Casimir inequalities for the spin-(1, ½, 1) Heisenberg trimerized chain

Each cell n ∈ ℤ has spins aₙ, bₙ and cₙ of lengths 1, ½ and 1 (ħ = 1), and

H = Σₙ [4 (aₙ·bₙ + bₙ·cₙ) + 3 cₙ·aₙ₊₁].

Bound the ground-state energy per cell, e, in exact rationals by adding angular momenta.

Bounds and percentage ranges are rounded outwards (lower ends down, upper ends up), but a fraction's decimal after ≈ is rounded to the nearest. The gap and percentages come from the printed bounds.

Averaged over n, let x = ⟨aₙ·bₙ + bₙ·cₙ⟩/2 and y = ⟨cₙ·aₙ₊₁⟩, so that e = 8x + 3y. A block here is two groups of spins, with one coupling inside each and one between them. The pairs in a group of total length A add up to [A(A + 1) − Σs(s + 1)]/2, and groups of lengths A ≥ B have a scalar product in [−B(A + 1), AB]. A block's lowest level, averaged over its images under the lattice's symmetries, is a linear inequality on the means, and a linear program combines these.

Single bonds give x ≥ −1 and y ≥ −2, so e ≥ −8 − 6 = −14.

Blocks of three spins:
- b₁·(a₁ + c₁) ≥ −½×(2 + 1), so x ≥ −3/4 (the last optimum had −1).
- c₁·(b₁ + a₂) ≥ −1×(3/2 + 1), so x + y ≥ −5/2 (was −3).
Then e = 5x + 3(x + y) ≥ −15/4 − 15/2 = −45/4 = −11.25. An optimal point is x = −3/4, y = −7/4. Such blocks of four, five or six gain nothing in x and y alone.

All two-group blocks of up to six among seven consecutive spins (ordered a₁, b₁, c₁, a₂, …), with 12 unknowns, stay at −45/4.

From above, take products of blocks in which two groups at full length are coupled to their least total spin. The projection theorem gives the moments, and a bond between blocks has their product. Periods of 1, 2 and 3 cells were searched.
- Single spins, repeated every two cells: point a₁, c₁, b₂ up and b₁, a₂, c₂ down. Then x = −1/2 and y = −1, so e ≤ −7.
- Pairs, repeated every two cells: couple a₁ with b₁ to total spin ½, pointing up, so that ⟨a₁·b₁⟩ = −1, ⟨aᶻ₁⟩ = 2/3 and ⟨bᶻ₁⟩ = −1/6; likewise c₂ with b₂, pointing down; couple c₁ with a₂ to a singlet, so that ⟨c₁·a₂⟩ = −2. Then x = (−2×1 + 2×0)/4 = −1/2 and y = (−2 − 4/9)/2 = −11/9, so e ≤ −23/3 ≈ −7.6667.
- Up to five spins, repeated every two cells: couple c₁ + b₂ (spin 3/2) with a₂ to total spin ½, pointing down, so that ⟨c₁·a₂⟩ = −5/3, ⟨a₂·b₂⟩ = −5/6, ⟨cᶻ₁⟩ = −5/9, ⟨bᶻ₂⟩ = −5/18 and ⟨aᶻ₂⟩ = 1/3; likewise c₂ + b₃ with a₃, pointing up. Then x = (−2×5/6 − 2×25/162)/4 = −40/81 and y = −5/3, so e ≤ −725/81 ≈ −8.9506.

Numerically, weighted clusters of 9 spins certify e ≥ −10.467 (0.2 s for the best cluster tried), and a matrix-product state of bond dimension 32 certifies e ≤ −10.341 (1 s). The gap between the rational bounds −45/4 and −725/81 is 2.30, about 22% of |e| ≈ 10.341. By the numerical bounds, the rational lower bound's own error is 34 to 40% of that gap.

The matrix-product state has x = −0.6909 and y = −1.6046 (uncertified). Its excess over −45/4 is the sum of each inequality's slack times its multiplier:

inequality | slack | multiplier | product
x ≥ −3/4 | 0.0591 | 5 | 0.2955
x + y ≥ −5/2 | 0.2045 | 3 | 0.6135

These products, from the rounded means, add up to 0.9090.

With coupling J on the y bonds, e = 8x + Jy. The inequalities above give:

J | optimal x, y | e ≥
0 to 8 | −3/4, −7/4 | −6 − (7/4)J
8 to 16 | −1/2, −2 | −4 − 2J